Three different atoms in a one-dimensional trap

Atoms A, B and C of masses 1, 6 and 4 move on a continuous line, each in a harmonic trap with ħ = ω = 1. Pairs repel by gδ(x − x′), with g(AB) = 2, g(AC) = 3 and g(BC) = 2. E is the second level of odd parity of the internal motion, without the centre of mass's ½.

Bounds are rounded outwards (lower ones down, upper ones up). Gaps come from the printed numbers.

In mass-scaled coordinates this is a plane oscillator, where a pair of reduced mass μ makes a δ line of strength γ = g√μ: 2√(6/7) = 1.8516 for AB, 3√(4/5) = 2.6833 for AC and 2√(12/5) = 3.0984 for BC. Each ordering fills a wedge of angle φ, with cos²φ = (6/7) × (4/5)/1² = 24/35 (34.10°) for BAC, cos²φ = (6/7) × (12/5)/6² = 2/35 (76.17°) for ABC and cos²φ = (4/5) × (12/5)/4² = 3/25 (69.73°) for ACB. Free levels are 2, 2, 4, 4, 4, 4, 6, 6, …, and hard cores on all three pairs give 1 + 180°/69.73° in ACB, so 2 ≤ E ≤ 3.582.

In the free states with (1, 0) and (0, 1) quanta along and across AB, √π V = 1.8516 × [[1, 0], [0, 0]] + 2.6833 × [[24/35, 0.4642], [0.4642, 11/35]] + 3.0984 × [[2/35, −0.2321], [−0.2321, 33/35]] ≈ [[3.869, 0.526], [0.526, 3.765]], with eigenvalues 3.288 and 4.346, so first order estimates 2 + 4.346/√π = 4.452, beyond even the hard-core value.

Weinstein weakens each line by letting it act on only n Hermite modes. With G their free resolvent, each negative eigenvalue of 1/γ + G(ε) is a level lifted above ε. Take ε = 3.1 and the mode x exp(−x²/2), which leaves 1.6 for the motion across. On one line G = Γ(−0.55)/2Γ(−0.05) = 0.086733. Between lines whose directions differ by θ, √π G = Σⱼ C(2j, j) 4⁻ʲ cos²ʲ⁻¹θ (cos²θ − 2j sin²θ)/(2j + 2 − ε):
AB and AC, θ = 34.10°: √(24/35) × [−1/1.1 + (1/35)/0.9 − (36/245)/2.9 − (216/1225)/4.9 − 0.161/6.9 + …], so the whole series gives G = −0.481327
AB and BC, θ = 76.17°: √(2/35) × [−1/1.1 − (32/35)/0.9 − (39/490)/2.9 − (1/175)/4.9 − 0.000382/6.9 + …], so G = −0.263481
AC and BC, θ = 180° − 69.73°: −√(3/25) × [−1/1.1 − (41/50)/0.9 − (153/1000)/2.9 − 0.0232/4.9 − 0.00327/6.9 + …], so G = 0.367083.
On AB, AC and BC, 1/γ + G = [[0.540062 + 0.086733, −0.481327, −0.263481], [−0.481327, 0.372678 + 0.086733, 0.367083], [−0.263481, 0.367083, 0.322749 + 0.086733]], with eigenvalues −0.00067, 0.236 and 1.26. Of two free levels under 3.1, one can stay, so E ≥ 3.1. At 3.15, [[0.670, −0.463, −0.266], [−0.463, 0.502, 0.370], [−0.266, 0.370, 0.452]] lifts zero of two, too few.

Rayleigh–Ritz with polynomials in each wedge's polar coordinates gives upper bounds. Gaps are relative to the shift from 2, about 1.14.
n | trial functions | lower | upper | gap | time
1 | 6 | 3.10 | 3.54 | 39% | 0.12 s
2 | 18 | 3.1335 | 3.1429 | 0.82% | 0.15 s
4 | 60 | 3.13567 | 3.13596 | 0.025% | 0.18 s
8 | 126 | 3.135902 | 3.135942 | 0.0035% | 0.29 s
16 | 270 | 3.1359350 | 3.1359411 | 0.00054% | 0.59 s
32 | 432 | 3.1359400 | 3.1359411 | 9.6×10⁻⁵% | 1.5 s
So 3.1359400 ≤ E ≤ 3.1359411. Eight modes give 3.045 without AB (whose trial ⟨V⟩ is 0.095), 2.857 without AC (whose trial ⟨V⟩ is 0.236) and 3.083 without BC (whose trial ⟨V⟩ is 0.064).

The same methods enclose the other low levels of this symmetry.
level | free | bounds (lower at n = 8) | all cores hard
lowest | 2 | [2.856651, 2.856671] | 1 + 180°/76.17° ≈ 3.363 in ABC
third | 4 | [4.655497, 4.655514] | 3 + 180°/76.17° ≈ 5.363 in ABC
fourth | 4 | [4.791439, 4.791501] | 3 + 180°/69.73° ≈ 5.581 in ACB
fifth | 4 | [5.08622, 5.08636] | 1 + 360°/76.17° ≈ 5.726 in ABC
sixth | 4 | [5.175070, 5.175079] | 1 + 360°/69.73° ≈ 6.163 in ACB

Scaling all couplings:
g(AB), g(AC), g(BC) | lower at n = 16 | upper
0.2, 0.3, 0.2 | 2.2259594 | 2.2259596
1, 1.5, 1 | 2.8161319 | 2.8161350
4, 6, 4 | 3.3469770 | 3.3469849
20, 30, 20 | 3.529722 | 3.529733